Free energy of a sixteen-vertex model on the square lattice

Each edge of the infinite square lattice is empty (0) or carries a bond (1). A vertex has Boltzmann weight 2 with one bond; 1 with two bonds at a right angle or four bonds; and is otherwise forbidden. Bound κ = lim Z^(1/N), where Z sums these weights on a rectangle of N vertices, with the outgoing edges free. The free energy per vertex is −kT ln κ.

Bounds are rounded outwards (lower ones down, upper ones up), and the gaps between them come from the printed numbers.

Let λₙ and μₙ be the growth factors of Z per row on an open strip and on a cylinder, with rows of n vertices. Building Z column by column instead uses a matrix S that is symmetric, because the weights are mirror symmetric. Rayleigh's principle for S, with half of a strip as trial vector, gives κ^(n−m) ≥ λₙ/λₘ for even m < n, and tr Sⁿ gives κⁿ ≤ μₙ for even n (Calkin–Wilf).

Each growth factor is the top eigenvalue of a transfer matrix T, in which a row stands for the n edges that lead to the next. Rows equivalent under spatial symmetry form one class. Entry (i, j) sums the weights of all rows of class j that can follow one of class i. Rows that are forbidden, or that nothing can follow, are left out.

With no vertices a row is one free edge, so λ₀ = 2.
Strip of 1, on 0, 1: T = [4 4; 4 1], so λ₁ = (5 + √73)/2 ≈ 6.7720.
Strip of 2, on 00, 01, 11: T = [8 16 10; 8 12 1; 10 2 1] has the characteristic factor x³ − 21x² − 114x + 928, so λ₂ ≈ 24.131.
Cylinder of 2, joined both ways round, on 00, 01, 11: T = [8 8 6; 4 6 0; 6 0 1] has the characteristic factor x² − 11x − 50, so μ₂ = (11 + √321)/2 ≈ 14.458.
Strip of 3, on 000, 001, 010, 011, 101, 111: T = [16 32 16 40 12 24; 16 16 20 26 6 3; 16 40 4 4 24 1; 20 26 2 3 3 1; 12 12 24 6 0 0; 24 6 1 2 0 1] maps (39, 27, 28, 20, 19, 14) to (3300, 2292, 2366, 1669, 1584, 1180), so 1584/19 ≤ λ₃ ≤ 2292/27. Numerically, λ₃ ≈ 84.396.
Cylinder of 3, on 000, 001, 011, 111: T = [0 24 24 14; 8 20 18 1; 8 18 2 0; 14 3 0 1] maps (56, 50, 34, 23) to (2338, 2083, 1416, 957), so 957/23 ≤ μ₃ ≤ 2338/56. Numerically, μ₃ ≈ 41.674.
Strip of 4, on 0000, 0001, 0010, 0011, 0101, 0110, 0111, 1001, 1011, 1111: T = [32 64 64 80 48 40 96 40 64 58; 32 48 64 36 44 48 64 4 16 7; 32 64 48 52 60 4 8 32 64 3; 40 36 52 62 12 2 5 2 13 3; 24 44 60 12 58 6 3 14 7 0; 40 96 8 4 12 4 4 58 6 1; 48 64 8 5 3 2 3 7 3 1; 40 8 64 4 28 58 14 4 4 1; 32 16 64 13 7 3 3 2 1 0; 58 14 6 6 0 1 2 1 0 1] maps (58, 40, 41, 29, 28, 30, 21, 28, 20, 15) to (17190, 11997, 12081, 8552, 8359, 8903, 6295, 8405, 5922, 4459), so 12081/41 ≤ λ₄ ≤ 8405/28. Numerically, λ₄ ≈ 297.15.
Cylinder of 4, on 0000, 0001, 0011, 0101, 0111, 1111: T = [32 64 96 16 80 34; 16 56 40 28 42 2; 24 40 38 8 8 1; 8 56 16 34 4 0; 20 42 8 2 2 0; 34 8 4 0 0 1] maps (46, 28, 21, 19, 15, 12) to (7192, 4330, 3306, 2978, 2332, 1884), so 4330/28 ≤ μ₄ ≤ 3306/21. Numerically, μ₄ ≈ 155.92.

Each eigenvalue lies between a Rayleigh quotient and the largest ratio (Tv)ᵢ/vᵢ of a positive vector (Collatz–Wielandt), and what follows uses those enclosures unrounded, or the exact values. The table skips some odd n, takes the best m, and gives the least gap so far in ln κ over the estimated entropy, Δ ≈ 0.762 per vertex.
n | m | κ ≥ | κ ≤ | gap/Δ | time
1 | 0 | 3.3860 | – | – | <0.01 s
2 | 0 | 3.4735 | 3.8024 | 12% | <0.01 s
3 | 2 | 3.4974 | – | 11% | <0.01 s
4 | 2 | 3.5091 | 3.5337 | 0.92% | <0.01 s
5 | 4 | 3.5124 | – | 0.79% | <0.01 s
6 | 4 | 3.5139 | 3.5163 | 0.090% | <0.01 s
8 | 6 | 3.51458 | 3.51484 | 0.0097% | <0.01 s
10 | 8 | 3.514665 | 3.514696 | 0.0012% | 0.01 s
12 | 10 | 3.5146765 | 3.5146803 | 0.00014% | 0.04 s
14 | 12 | 3.51467801 | 3.51467848 | 1.8×10⁻⁵% | 0.2 s
16 | 14 | 3.514678208 | 3.514678266 | 2.2×10⁻⁶% | 0.6 s

Parity matters here: λ₂/λ₁ = 3.563 exceeds κ and μ₃^(1/3) = 3.467 is below κ.

Altogether 1.256947972 ≤ ln κ ≤ 1.256947990. With all weights raised to the powers 1 ∓ 0.0005, μ₁₆ gives κ ≤ 3.513809436 and κ ≤ 3.515547418. As ln κ is convex in that power, chords to κ ≥ 3.514678208 bound its slope, the mean log weight per vertex: 0.49442 ≤ ⟨ln w⟩ ≤ 0.49456. So the entropy has 0.76238 ≤ ln κ − ⟨ln w⟩ ≤ 0.76253.